LiB⁷⁺ at a bond length of 1.5, 3dσ state: a lower bound for an excited state, by cutting at its nodes

An electron moves around two fixed nuclei on the z axis: A, of charge 5, at z = −0.75, and B, of charge 3, at z = 0.75. The boron nucleus is A, not B. The electron's distances are a from A and b from B. In atomic units, without the constant Coulomb energy between A and B,
  H = −∇²/2 + V, with V = −5/a − 3/b.
Use the prolate spheroidal coordinates λ = 2(a + b)/3 and μ = 2(a − b)/3, and let p = λ² − μ², so that λ ≥ 1, −1 ≤ μ ≤ 1 and V = 8μ/(3p) − 32λ/(3p). The eigenfunctions with angular momentum 0 about the axis can be taken to be a function of λ times a function of μ. E is the energy of the one with no nodes in λ and two nodes in μ, named here by its united-atom limit. Numerically, E ≈ −5.03832 (computed). The task is to prove E ≥ −5.05 without a basis set.

On functions of λ and μ, 1.125p(H + 5.05) acts as the sum of
  L = −(λ² − 1)∂²/∂λ² − 2λ∂/∂λ + 5.68125λ² − 12λ and
  M = −(1 − μ²)∂²/∂μ² + 2μ∂/∂μ + 3μ − 5.68125μ².
Let F be L's eigenvalue with no nodes, and G be M's with two nodes. If −5.05 is replaced by a higher energy, F + G falls, because p > 0, and it vanishes at E. So the claim is that F + G ≥ 0. Numerically F ≈ −3.3331 and G ≈ 3.3504, so the two lower bounds can afford to lose 0.0173 between them.

To bound an eigenvalue with n nodes, cut the range at any n points. Vanishing there is n conditions, so by the min–max principle the eigenvalue is at least the lowest of the pieces' own lowest eigenvalues, for functions that vanish at the cuts. Nothing is lost if the cuts are at the true nodes. By Barta's inequality, a piece's lowest eigenvalue is at least the infimum of w = Lφ/φ, or Mφ/φ, for any smooth φ that is positive inside it. Take φ to be exp(−S) times a factor that vanishes at the cuts, with separate coefficients in S on each piece. Each round works on one variable, and first tries moving its cuts, if any are free to move. If there are none, or that wins back too little of the loss, it adds a term instead. The terms to try are drawn at random from a short list, with some constants sized from the computed mean of λ. They are judged by the total over the pieces, since moving the cuts can share out a gain. Optimized values are only computed. The losses come from the printed numbers, as does the final percentage, which is rounded up.

λ needs no cut.
On λ ≥ 1, with φ = exp(−αλ),
  w = −α²(λ² − 1) + (2α − 12)λ + 5.68125λ².
The best choice is α ≈ 1.56, for which inf w ≈ −3.64.

First cut μ at the nodes of the united atom's spherical harmonic, μ = −0.58 and 0.58. With only μ in S, some piece has no bound (computed), so include μ² too.
On −1 ≤ μ ≤ −0.58, with φ = (−0.58 − μ) exp(−αμ − βμ²),
  w = 2β(1 − μ²) + (3 − 2α)μ − (4β + 5.68125)μ² − 2α(1 − μ²)/(−0.58 − μ) − 2μ/(−0.58 − μ) − 4βμ(1 − μ²)/(−0.58 − μ) − (1 − μ²)(α + 2βμ)².
The best choice is α ≈ 0.318 and β ≈ −0.479, for which inf w ≈ −1.4.
On −0.58 ≤ μ ≤ 0.58, with φ = (0.58 + μ)(0.58 − μ) exp(−αμ − βμ²),
  w = 2β(1 − μ²) + (3 − 2α)μ − (4β + 5.68125)μ² − (6μ² − 2)/((0.58 + μ)(0.58 − μ)) − 4αμ(1 − μ²)/((0.58 + μ)(0.58 − μ)) − 8βμ²(1 − μ²)/((0.58 + μ)(0.58 − μ)) − (1 − μ²)(α + 2βμ)².
The best choice is α ≈ 0.196 and β ≈ −0.191, for which inf w ≈ 5.5.
On 0.58 ≤ μ ≤ 1, with φ = (μ − 0.58) exp(−αμ − βμ²),
  w = 2β(1 − μ²) + (3 − 2α)μ − (4β + 5.68125)μ² + 2α(1 − μ²)/(μ − 0.58) + 2μ/(μ − 0.58) + 4βμ(1 − μ²)/(μ − 0.58) − (1 − μ²)(α + 2βμ)².
The best choice is α ≈ −0.635 and β ≈ −0.179, for which inf w ≈ 4.1.

Round 1. The bounds lose 0.31 on F and 4.8 on G, so work on G. The lowest piece is −1 ≤ μ ≤ −0.58. A piece's level rises as it shrinks, so adjust the cuts numerically, towards equal bounds. Rounded, the new cuts are at μ = −0.7607 and 0.5215, and inf w on the pieces is 3.307, 3.306 and 3.306.

Round 2. The bounds lose 0.31 on F and 0.044 on G, so work on F. The best S is about 1.56λ, for which w is −3.20, −3.62, −3.03, 7.27 and 60.18 at λ = 1, 1.3, 1.8, 3.2 and 5.8. Try another term in S:
  term | inf w
  λ³ | not tried, as it would send w to −∞ for large λ
  1/λ | −3.409
  ln(2 + λ) | −3.442
  ln(λ) | −3.366
  ln(1 + λ) | −3.369
Keep ln(λ), so that S = αλ + β ln(λ).

Round 3. The bounds lose 0.033 on F and 0.044 on G, so work on G. An attempt to move the cuts gains little. The piece whose bound is furthest below its own computed level is −0.7607 ≤ μ ≤ 0.5215, where the best S is about 0.4922μ − 0.411μ², for which w is 4.497, 3.323, 3.350, 3.435 and 3.442 at μ = −0.7, −0.4, −0.1, 0.2 and 0.4. Try another term in S:
  term | inf w on each piece
  μ⁶ | 3.309, 3.307, 3.310
  ln(2 + μ) | 3.309, 3.378, 3.311
  ln(2 − μ) | 3.309, 3.369, 3.310
  1/(2 + μ) | 3.309, 3.371, 3.311
Keep ln(2 + μ), which has the highest total, so that S = αμ + βμ² + γ ln(2 + μ).

Round 4. The bounds lose 0.033 on F and 0.041 on G, so work on G. The lowest piece is −1 ≤ μ ≤ −0.7607. A piece's level rises as it shrinks, so adjust the cuts numerically, towards equal bounds. Rounded, the new cuts are at μ = −0.7615 and 0.5245, and inf w on the pieces is 3.3468, 3.3446 and 3.3447.

Round 5. The bounds lose 0.033 on F and 0.0058 on G, so work on F. The best S is about 2.0963λ − 0.62 ln(λ), for which w is −3.366, −3.345, −3.332, −0.934 and 16.016 at λ = 1, 1.3, 1.8, 3.2 and 5.8. Try another term in S:
  term | inf w
  1/(1 + λ) | −3.3396
  1/(2 + λ) | −3.3337
  ln(1 + λ) | −3.3367
Keep 1/(2 + λ), so that S = αλ + β ln(λ) + γ/(2 + λ).

The bounds are now about −3.3337 and 3.3446, whose sum is safely positive. So it is enough to prove F ≥ −3.34 and G ≥ 3.34. On each piece, try subsets of the terms, and keep the fewest that leave room for rounding. Round their coefficients one at a time, optimizing the rest again. With these rounded coefficients, each piece's inequality is one for a polynomial on an interval, and is proved by Bernstein subdivision:
  λ ≥ 1: φ = exp(−S) with S = 2.238λ − 0.08 ln(λ) + 6/(2 + λ) gives w ≥ −3.34
  −1 ≤ μ ≤ −0.7615: φ = (−0.7615 − μ) exp(−S) with S = 1.75μ + 0.07 ln(2 + μ) gives w ≥ 3.34
  −0.7615 ≤ μ ≤ 0.5245: φ = (0.5245 − μ)(0.7615 + μ) exp(−S) with S = 0.848μ − 0.494μ² − 0.7 ln(2 + μ) gives w ≥ 3.34
  0.5245 ≤ μ ≤ 1: φ = (μ − 0.5245) exp(−S) with S = 0.891μ − 0.4μ² − 3 ln(2 + μ) gives w ≥ 3.34
Hence F + G ≥ 0, and E ≥ −5.05, which is within 0.24% of the computed E.